Exactly solvable pieces for the mixed-spin (2, 1/2) Heisenberg model on the two-sublattice honeycomb lattice

Spins 2 (A sites) and 1/2 (B sites) sit on the infinite honeycomb lattice. Its 2D cell has two sites (A, B), and B(−1,0) is B shifted by (−1,0) cells. Each cell's three bonds are equivalent, with J = 1: A–B, A–B(−1,0), A–B(0,−1).
H = Σ J Sᵢ·Sⱼ counts each bond once, with ħ = 1. Bound the ground-state energy per site, e.

Decimal bounds are rounded outwards (lower ones down, upper ones up). Gaps and percentages come from the printed numbers.

Let c be the mean of ⟨S·S⟩ over the bonds. There are 3/2 bonds per site, so e = (3/2)c. An operator inequality on a small piece, averaged over its symmetry copies, constrains c in any state. Minimizing e under such constraints gives a lower bound. A piece's sites are numbered as listed, and a sum of spins shares its letter with its quantum number.

Single bonds allow −3/2 ≤ c ≤ 1 for spins 1/2 and 2, so e ≥ −9/4, with the optimum c = −3/2.

Stars.
(a) On the three-arm star {B, A, A(1,0), A(0,1)}, K = S₂+S₃+S₄ and T = S₁+K give S₁·K = (1/2)T(T+1) − (1/2)K(K+1) − 3/8, with minimum −7/2 at (K, T) = (6, 11/2) (next −3 at (5, 9/2), then −5/2 at (4, 7/2)). Its three bonds give 3c ≥ −7/2, which the last optimum's −9/2 violates.
By (a), e = (1/2)(3c) ≥ −7/4, now at c = −7/6.

Trial states give upper bounds.
Put B down and A up in every cell. Then 3 of 3 bonds are antiparallel, so c = −1 and e ≤ −3/2 = −1.5.
On each antiparallel bond, with i up and j down, now apply exp(−2iθ SˣᵢSʸⱼ), and write s = sin θ, u = cos θ. These gates commute, and a partner of spin S shortens a site's mean spin by u^(2S). Summing 2S over a site's partners gives m = 3 (A) and 12 (B). With g = uᵐ⁻¹, a gated bond's ⟨S·S⟩ is multiplied by gᵢgⱼ + s(gᵢ + gⱼ):
  c = −u¹³ − su² − su¹¹
At s = 0.14, c ≈ −1.1421 and e ≤ −1.7131.

Each row keeps the pieces above it, except in the last column. Gaps run from the exact fractions above to the −1.7131 of the gated state, relative to its magnitude.
pieces added | inequalities kept for these pieces (the strongest for each left side) | e ≥ | gap | e ≥ from these and single bonds
single bonds | 2 | −2.2500 | 31% | −2.2500
stars | 1 | −1.7500 | 2.2% | −1.7500

So −1.7500 ≤ e ≤ −1.7131.